The magnetization curve of the spin-½ Heisenberg J₁–J₂ chain

Each site n ∈ ℤ has a spin Sₙ of length ½ (ħ = 1), and

H = H₀ − h Sᶻ_total, with H₀ = Σₙ [Sₙ·Sₙ₊₁ + Sₙ·Sₙ₊₂].

Bound M, the ground state's Sᶻ per site, for h ≥ 0.

Bounds on energies, M and h are rounded outwards (lower ones down, upper ones up). Widths come from the printed bounds.

Let e(h) be the ground-state energy per site. At h = 2.25, the translates of

K = 0.18 S₁·S₂ + 0.32 S₂·S₃ + 0.32 S₃·S₄ + 0.18 S₄·S₅ + 0.36 S₁·S₃ + 0.28 S₂·S₄ + 0.36 S₃·S₅ − 0.28 Sᶻ₁ − 0.4 Sᶻ₂ − 0.89 Sᶻ₃ − 0.4 Sᶻ₄ − 0.28 Sᶻ₅

add up to H. The lowest sectors of K begin at −0.648 for total Sᶻ = −½ (10 states), −0.799 for ½ (10), −0.80101 for 3/2 (5) and −0.625 for 5/2 (1). So e(2.25) ≥ −0.802.

Below, L ≤ e comes in the same way from clusters of up to eleven spins, with optimized weights. These are separate certificates, which are not printed, and L(2.25) = −0.763 improves on the bound from K. A matrix-product state with ⟨H₀⟩ ≤ ε and magnetization m (both rounded safely) gives e ≤ U = ε − hm, rounded up. Reversing all spins shows that M ≥ 0 for h > 0. A ground state at h is a trial state at h′, so (h′ − h)M ≤ U(h) − L(h′), and the best h′ on each side gives the last column. A cluster certificate proves M = 0.5 for h > 3.126.

h | ε | m | U | L | proved M
0 | −0.4861 | 0 | −0.4861 | −0.5 | within ±0.052
0.25 | −0.4861 | 0 | −0.4861 | −0.503 | 0 to 0.078
0.5 | −0.4751 | 0.0275 | −0.4888 | −0.513 | 0 to 0.12
0.75 | −0.4452 | 0.0774 | −0.5032 | −0.525 | 0.004 to 0.15
1 | −0.4201 | 0.106 | −0.5261 | −0.546 | 0.03 to 0.17
1.25 | −0.3866 | 0.1358 | −0.5563 | −0.575 | 0.06 to 0.20
1.5 | −0.3452 | 0.1666 | −0.5951 | −0.611 | 0.09 to 0.22
1.75 | −0.3452 | 0.1666 | −0.6367 | −0.653 | 0.12 to 0.26
2 | −0.2392 | 0.2247 | −0.6886 | −0.704 | 0.15 to 0.30
2.25 | −0.1428 | 0.2701 | −0.7505 | −0.763 | 0.19 to 0.33
2.5 | −0.0301 | 0.3175 | −0.8238 | −0.8341 | 0.24 to 0.37
2.75 | 0.0891 | 0.363 | −0.9091 | −0.9149 | 0.30 to 0.41
3 | 0.2557 | 0.4207 | −1.0064 | −1.0114 | 0.36 to 0.48
3.25 | 0.5 | 0.5 | −1.125 | −1.125 | 0.5

The trial states stay at m ≈ 0 from h = 0 to 0.25, but with U − L up to 0.0169 there, M is held only loosely. The trial state at h = 0 has, averaged over n, ⟨Sₙ·Sₙ₊₁⟩ = −0.129 and ⟨Sₙ·Sₙ₊₂⟩ = −0.357.

The trial states stay at m ≈ 1/6 (1/3 of saturation) from h = 1.5 to 1.75, but with U − L up to 0.0163 there, M is held only loosely. The trial state at h = 1.5 has, averaged over n, ⟨Sₙ·Sₙ₊₁⟩ = −0.080 and ⟨Sₙ·Sₙ₊₂⟩ = −0.265.

At h = 1.75, the rows 1.25 and 2.25 give (−0.575 + 0.6367)/0.5 ≤ M ≤ (−0.6367 + 0.763)/0.5. That interval depends on the cluster as follows. The row S₁…S₅ beats the −0.802 of K on the same cluster, because K has simple weights in place of the optimal ones.

cluster | L(1.25) | L(2.25) | M(1.75) | width, as a part of saturation | time
S₁S₂S₃ | −0.75001 | −0.917 | 0 to 0.5 | 100% | 0.03 s
S₁…S₄ | −0.75001 | −0.844 | 0 to 0.42 | 84% | 0.03 s
S₁…S₅ | −0.636 | −0.801 | 0.001 to 0.33 | 66% | 0.05 s
S₁…S₆ | −0.626 | −0.791 | 0.02 to 0.31 | 58% | 0.09 s
S₁…S₇ | −0.597 | −0.78 | 0.07 to 0.29 | 44% | 0.1 s
S₁…S₈ | −0.588 | −0.776 | 0.09 to 0.28 | 38% | 0.4 s
S₁…S₉ | −0.582 | −0.77 | 0.10 to 0.27 | 34% | 0.8 s
S₁…S₁₀ | −0.58 | −0.766 | 0.11 to 0.26 | 30% | 2 s
up to 11 spins | −0.575 | −0.763 | 0.12 to 0.26 | 28% | 3 s

The rounded table can't prove an exactly flat plateau, but it limits how wide one can be. A state of magnetization M has ⟨H₀⟩ ≥ L + hM for every row of the first table. To be a ground state it must lie at or below every trial energy, which is possible only between the fields listed here for chosen values of M.

M | ⟨H₀⟩ ≥ | lowest h | highest h
0 | −0.5 | 0 | (−0.4452 + 0.5)/0.0774 ≤ 0.71
1/6 | −0.361 | (−0.361 + 0.4201)/(1/6 − 0.106) ≥ 0.97 | (−0.2392 + 0.361)/(0.2247 − 1/6) ≤ 2.10
1/4 | −0.2005 | (−0.2005 + 0.3452)/(0.25 − 0.1666) ≥ 1.73 | (−0.0301 + 0.2005)/(0.3175 − 0.25) ≤ 2.53